Ground-state bootstrap of coupled anharmonic modes

On the whole of ℝ³, with ħ = 1, H = ½(p_x² + p_y² + p_z²) + V and
  V = 0.25x⁴ + 0.25y⁴ − 0.5z² + 0.5z⁴ + 0.1xyz − 0.25yz.
Bound the ground energy E₀ on both sides.

Bounds, including derived ones, are rounded outwards (lower ones down, upper ones up). Widths, growth factors and percentages come from the printed numbers, and keep two significant digits.

The ground state is invariant under (y, z) → (−y, −z). The partial derivatives of V are
  V_x = x³ + 0.1yz
  V_y = y³ + 0.1xz − 0.25z
  V_z = 2z³ + 0.1xy − 0.25y − z
Stationarity, ⟨[H, O]⟩ = 0, gives
  O = xp_x: ⟨p_x²⟩ = ⟨x⁴⟩ + 0.1⟨xyz⟩
  O = yp_y: ⟨p_y²⟩ = ⟨y⁴⟩ + 0.1⟨xyz⟩ − 0.25⟨yz⟩
  O = zp_z: ⟨p_z²⟩ = 2⟨z⁴⟩ + 0.1⟨xyz⟩ − 0.25⟨yz⟩ − ⟨z²⟩
  O = p_x: ⟨x³⟩ + 0.1⟨yz⟩ = 0
  O = yp_z − zp_y: −⟨y³z⟩ + 2⟨yz³⟩ + 0.1⟨xy²⟩ − 0.1⟨xz²⟩ − 0.25⟨y²⟩ − ⟨yz⟩ + 0.25⟨z²⟩ = 0
So E₀ = ⟨ε⟩, with ε = 0.75x⁴ + 0.75y⁴ + 1.5z⁴ + 0.25xyz − 0.5yz − z².

Every state has ⟨O†O⟩ ≥ 0, and the ground state also has ⟨O†[H, O]⟩ ≥ 0, as O cannot lower its energy. For O = ∂_x + W, with a polynomial W, these are ⟨P⟩ ≥ 0 and ⟨N⟩ ≥ 0, where
  P = xV_x + W² − W_x, N = ½V_xx − 2WV_x + 0.5|∇W|², and likewise in the other variables.

From below:
  O = ∂_x + 0.8x: P₁ = x⁴ + 0.1xyz + 0.64x² − 0.8
  O = ∂_y + 0.8y − 0.2z: P₂ = y⁴ + 0.1xyz + 0.64y² − 0.57yz + 0.04z² − 0.8
  O = ∂_z − 0.2y + 0.7z: P₃ = 2z⁴ + 0.1xyz + 0.04y² − 0.53yz − 0.51z² − 0.7
  ε − 0.5P₁ − 0.5P₂ − 0.5P₃ = 0.25x⁴ + 0.25y⁴ + 0.5z⁴ + 0.1xyz − 0.32x² − 0.34y² + 0.05yz − 0.765z² + 1.15
This equals 0.51 + Σ vᵀGv, where the positive pivots of G's Gaussian elimination show that it is a sum of squares:
  v = (z², yz, y², x², 1), G = [0.5, 0, −0.02, −0.03, −0.3825; 0, 0.04, 0, 0, 0.025; −0.02, 0, 0.25, 0, −0.1925; −0.03, 0, 0, 0.25, −0.16; −0.3825, 0.025, −0.1925, −0.16, 0.64], pivots ≈ 0.50, 0.040, 0.25, 0.25, 0.022
  v = (xz, y), G = [0.06, 0.05; 0.05, 0.045], pivots ≈ 0.060, 0.0033
Hence E₀ ≥ 0.51.

From above:
  O = ∂_x + 1.7x: N₄ = −3.4x⁴ − 0.34xyz + 1.5x² + 1.445
  O = ∂_y + 1.7y − 0.1z: N₅ = −3.4y⁴ + 0.2y³z − 0.34xyz + 0.02xz² + 1.5y² + 0.85yz − 0.05z² + 1.45
  O = ∂_z − 0.1y + 2.4z: N₆ = 0.4yz³ − 9.6z⁴ + 0.02xy² − 0.48xyz − 0.05y² + yz + 7.8z² + 2.385
  −ε − 0.3N₄ − 0.3N₅ − 0.2N₆ = 0.27x⁴ + 0.27y⁴ − 0.06y³z − 0.08yz³ + 0.42z⁴ − 0.004xy² + 0.05xyz − 0.006xz² − 0.45x² − 0.44y² + 0.045yz − 0.545z² − 1.3455
This equals −2 + Σ vᵀGv:
  v = (z², yz, y², x², 1), G = [0.42, −0.04, −0.01, −0.013, −0.284; −0.04, 0.02, −0.03, 0.012, 0.0335; −0.01, −0.03, 0.27, −0.0105, −0.2295; −0.013, 0.012, −0.0105, 0.27, −0.225; −0.284, 0.0335, −0.2295, −0.225, 0.6545], pivots ≈ 0.42, 0.016, 0.21, 0.26, 0.024
  v = (xz, xy, z, y), G = [0.026, −0.012, −0.003, 0.013; −0.012, 0.021, 0.012, −0.002; −0.003, 0.012, 0.023, −0.011; 0.013, −0.002, −0.011, 0.019], pivots ≈ 0.026, 0.015, 0.015, 0.0017
Hence E₀ ≤ 2.

Give weight 1 to x, y and z and weight 2 to each momentum. Both conditions, for all O up to a total weight, and stationarity, for products of two such O, form a semidefinite program in the moments. Its least and greatest ⟨H⟩ bound E₀, and its duals are checked exactly. The width between the bounds is relative to the zero-point energy, E₀ − min V ≈ 1.38.

constraints | free moments | lower | upper | width | seconds
⟨V⟩ with position moments only | 18 | −0.2165 | none | — | 0.02
weight 2, without ⟨O†[H, O]⟩ ≥ 0 | 16 | 0.64 | none | — | 0.03
weight 2 (13 operators) | 24 | 0.64 | 1.86 | 0.88 | 0.05
weight 3 (32 operators) | 68 | 1.1567 | 1.248 | 0.066 | 0.3
weight 4 (71 operators) | 135 | 1.164175 | 1.1664 | 0.0016 | 3
weight 5 (140 operators) | 274 | 1.16421916 | 1.1642259 | 4.9×10⁻⁶ | 43

Trial states give E₀ ≤ 1.1705 (Hartree product) and E₀ ≤ 1.16421939 (24 oscillator states a variable). The bootstrap's upper bound passes the first at weight 4.

With constraints left out at weight 3, each bound's distance from the opposite end of the best interval, [1.16421916, 1.16421939], grows by the factor in brackets:

restriction | lower | upper
momenta appear in no product | 1.149 (×2.0) | 1.82 (×7.8)
⟨O†O⟩ only without momenta | 0.03 (×150) | 1.83 (×7.9)
⟨O†O⟩ only to weight 2 | 0.64 (×70) | 1.86 (×8.3)
no O of weight 3 acts on y | 1.03 (×18) | 1.45 (×3.4)
no O of weight 3 acts on z | 0.89 (×36) | 1.47 (×3.6)

The same constraints bound other means. The further columns are uncertified.

mean of | certified at weight 3 | a loose optimum at weight 2, without ⟨O†[H, O]⟩ ≥ 0 | Hartree product state
x | [−0.024, 0.014] | −0.0084 | 0 within 10⁻⁴
x² | [0.436, 0.466] | 0.63 | 0.46
y² | [0.440, 0.475] | 0.66 | 0.46
z² | [0.414, 0.491] | 0.76 | 0.45
x²y² | [0.192, 0.252] | 0.42 | 0.21
yz | [0.025, 0.080] | 0.16 | 0 within 10⁻⁴
x²z² | [0.181, 0.260] | 0.48 | 0.21
x⁴ | [0.559, 0.585] | 0.40 | 0.56
p_x² | [0.559, 0.582] | 0.40 | 0.56

The covariance of x² and y² is in [−0.030, 0.061], which leaves its sign open. O = 0.96y + z − 0.04xy − 0.03xz has zero mean, ⟨O[H, O]⟩ ≤ 0.9637 and ⟨O²⟩ ≥ 0.8897, so E₁ − E₀ ≤ 1.084 (diagonalization gives 0.973). A Gaussian with variances 0.44, 0.44 and 0.41 gives E₀ ≤ 1.2107, above the best upper bound by 3.4% of the zero-point energy.